Lowest level of a quantum-well structure with 350 meV barriers

In this cross-section the outer rectangles reach to infinity. The inner columns are 5, 4 and 5 nm wide, and the inner rows, from the top, 8, 6 and 8 nm high.

  1    2    3    4    5
  6   [7]  [8]   9   10
 11  [12] [13] [14]  15
[16] [17] [18] [19] [20]
 21  [22]  23  [24]  25

Brackets mark the well material, with V = 0 and effective mass m = 0.067. Elsewhere V = 350 meV and m = 0.1. Bound the lowest level E of −∇·c∇ + V in the plane, where c = (38.1/m) meV·nm², and its binding energy below the continuum of the quantum wells. Where is the coarse lower bound's slack?

Bounds, including those on the binding energy, are rounded outwards (lower ones down, upper ones up). Gaps and binding energies come from the printed bounds.

In meV and nm, c = 568.7 in the well and 381.0 outside. Motion along any one column or row costs at least that line's one-dimensional lowest level ε.

line | well widths | ε ≥
column 1, 6, 11, 16, 21 | 8 nm | 45.3
column 2, 7, 12, 17, 22 | unbounded | 0
column 3, 8, 13, 18, 23 | 22 nm | 8.8
column 4, 9, 14, 19, 24 | unbounded | 0
column 5, 10, 15, 20, 25 | 8 nm | 45.3
row 1, 2, 3, 4, 5 | no well | 350
row 6, 7, 8, 9, 10 | 9 nm | 38.2
row 11, 12, 13, 14, 15 | 14 nm | 19.1
row 16, 17, 18, 19, 20 | unbounded | 0
row 21, 22, 23, 24, 25 | 5 nm and 5 nm | 83.1

The outermost lines put the continuum's edge between 45.391 and 45.392. With ε as the potential along the other axis, and the smaller c throughout, the adiabatic bound is E ≥ 12.5 by columns and 16.1 by rows. Hard walls around a 14×14 nm rectangle give E ≤ 568.7×π²/98 ≤ 57.3, too high to show binding.

Hersch's method gives each shared border its own number p, and adds p∫ψ² over that border to the energy on one side and −p∫ψ² on the other, which changes nothing in total. Each rectangle then separates into intervals with these Robin coefficients at their ends (c∂ψ/∂n + pψ = 0), and E is at least the lowest rectangle's level. The table gives each interval's two coefficients and its ground state, with rounded constants and coordinates measured within the rectangle, and adds up the exact levels, each rounded down.

rectangle | x ends: ground state | y ends: ground state | level ≥
1 | (open, −185): exp(0.486x) | (−295, open): exp(−0.774y) | 350 − 89.9 − 228.5 = 31.6
2 | (185, 5): sin(0.235x + 0.45) | (−360, open): exp(−0.945y) | 350 + 21.0 − 340.2 = 30.8
3 | (−5, 350): sin(0.302(4−x) + 0.32) | (−370, open): exp(−0.971y) | 350 + 34.8 − 359.4 = 25.4
4 | (−350, 230): cosh(0.919(5−x) + 0.79) | (−25, open): exp(−0.0656y) | 350 − 321.6 − 1.7 = 26.7
5 | (−230, open): exp(−0.604x) | (−265, open): exp(−0.696y) | 350 − 138.9 − 184.4 = 26.7
6 | (open, −365): exp(0.958x) | (95, 295): sin(0.254(8−y) + 0.32) | 350 − 349.7 + 24.5 = 24.8
7 | (365, −15): sin(0.224x + 0.34) | (−70, 360): sinh(0.0781(8−y) + 0.12) | 28.4 − 3.5 = 24.9
8 | (15, 240): sin(0.273(4−x) + 0.57) | (−105, 370): sinh(0.171(8−y) + 0.27) | 42.4 − 16.7 = 25.7
9 | (−240, 290): sinh(0.630(5−x) + 1.2) | (−255, 25): cosh(0.669(8−y) + 0.098) | 350 − 151.1 − 170.7 = 28.2
10 | (−290, open): exp(−0.761x) | (−195, 265): sinh(0.512(8−y) + 0.94) | 350 − 220.8 − 99.8 = 29.4
11 | (open, −275): exp(0.722x) | (−215, −95): cosh(0.568(6−y) − 0.47) | 350 − 198.5 − 122.8 = 28.7
12 | (275, −25): sin(0.193x + 0.38) | (−25, 70): sin(0.0819(6−y) + 0.59) | 21.2 + 3.8 = 25.0
13 | (25, 45): cos(0.171x − 0.25) | (−20, 105): sin(0.119(6−y) + 0.57) | 16.6 + 7.9 = 24.5
14 | (−45, 260): sin(0.154(5−x) + 0.33) | (−35, 255): sin(0.143(6−y) + 0.31) | 13.5 + 11.5 = 25.0
15 | (−260, open): exp(−0.682x) | (−235, 195): cosh(0.617(6−y) + 1.2) | 350 − 177.5 − 145.0 = 27.5
16 | (open, −85): exp(0.149x) | (285, 215): sin(0.258y + 0.48) | −12.8 + 37.9 = 25.1
17 | (85, −10): cos(0.139x − 0.82) | (145, 25): sin(0.160y + 0.56) | 11.0 + 14.5 = 25.5
18 | (10, 20): cos(0.114x − 0.15) | (255, 20): sin(0.175y + 0.37) | 7.3 + 17.3 = 24.6
19 | (−20, 90): cos(0.125x + 0.27) | (145, 35): sin(0.168y + 0.58) | 8.9 + 15.9 = 24.8
20 | (−90, open): exp(−0.158x) | (285, 235): sin(0.262y + 0.48) | −14.3 + 39.0 = 24.7
21 | (open, −205): exp(0.538x) | (open, −285): exp(0.748y) | 350 − 110.4 − 213.2 = 26.4
22 | (205, 205): cos(0.331x − 0.83) | (open, −145): exp(0.255y) | 62.3 − 37.0 = 25.3
23 | (−205, −205): cosh(0.632x − 1.3) | (open, −255): exp(0.669y) | 350 − 152.0 − 170.7 = 27.3
24 | (205, 205): cos(0.331x − 0.83) | (open, −145): exp(0.255y) | 62.3 − 37.0 = 25.3
25 | (−205, open): exp(−0.538x) | (open, −285): exp(0.748y) | 350 − 110.4 − 213.2 = 26.4

Hence E ≥ 24.5, set by rectangle 13. Subdividing tightens this. Each row below uses the optimal p on its grid for the lower bound, and Rayleigh–Ritz with piecewise biquadratic functions for the upper one. Those end in exponential tails.

parts per inner side | per open side | numbers p | lower | upper | gap/binding | time
1 | 1 | 40 | 25.07 | 29.41 | 23% | 6 ms
2 | 2 | 180 | 25.99 | 26.68 | 3.7% | 20 ms
4 | 4 | 760 | 26.33 | 26.52 | 1.0% | 90 ms
8 | 8 | 3120 | 26.449 | 26.497 | 0.25% | 0.4 s
16 | 17 | 13284 | 26.482 | 26.495 | 0.069% | 2.6 s

It binds by 18.896 to 18.910 meV (the table divides by the first), where the adiabatic bound allows 29.3 and the certificate 20.9.

With undivided rectangles, the best p makes all 25 levels equal, and their Lagrange multipliers act as probabilities. On the best trial state the 25 inequalities have a total slack of 26.495 − 25.07 ≈ 1.4. The shares, uncertified, are:

rectangle | multiplier | trial probability | slack
18 | 17.5% | 18.8% | 2.5%
17 | 16.2% | 16.9% | 8.0%
19 | 15.5% | 15.9% | 8.0%
13 | 12.8% | 12.9% | 3.3%
12 | 9.5% | 9.8% | 3.1%
14 | 7.3% | 7.3% | 6.1%
16 | 6.3% | 5.2% | 6.4%
20 | 5.8% | 4.8% | 5.1%
7 | 2.5% | 2.3% | 0.2%
8 | 2.4% | 2.3% | 2.3%
22 | 1.5% | 1.2% | 3.4%
24 | 1.4% | 1.1% | 3.3%
23 | 0.3% | 0.4% | 6.3%
11 | 0.3% | 0.4% | 14.0%
15 | 0.2% | 0.3% | 11.2%
9 | 0.2% | 0.2% | 7.2%
21 | 0.2% | 0.1% | 4.5%
25 | 0.1% | 0.1% | 4.2%
6 | <0.1% | <0.1% | 0.8%
the other six together | <0.1% | <0.1% | 0.1%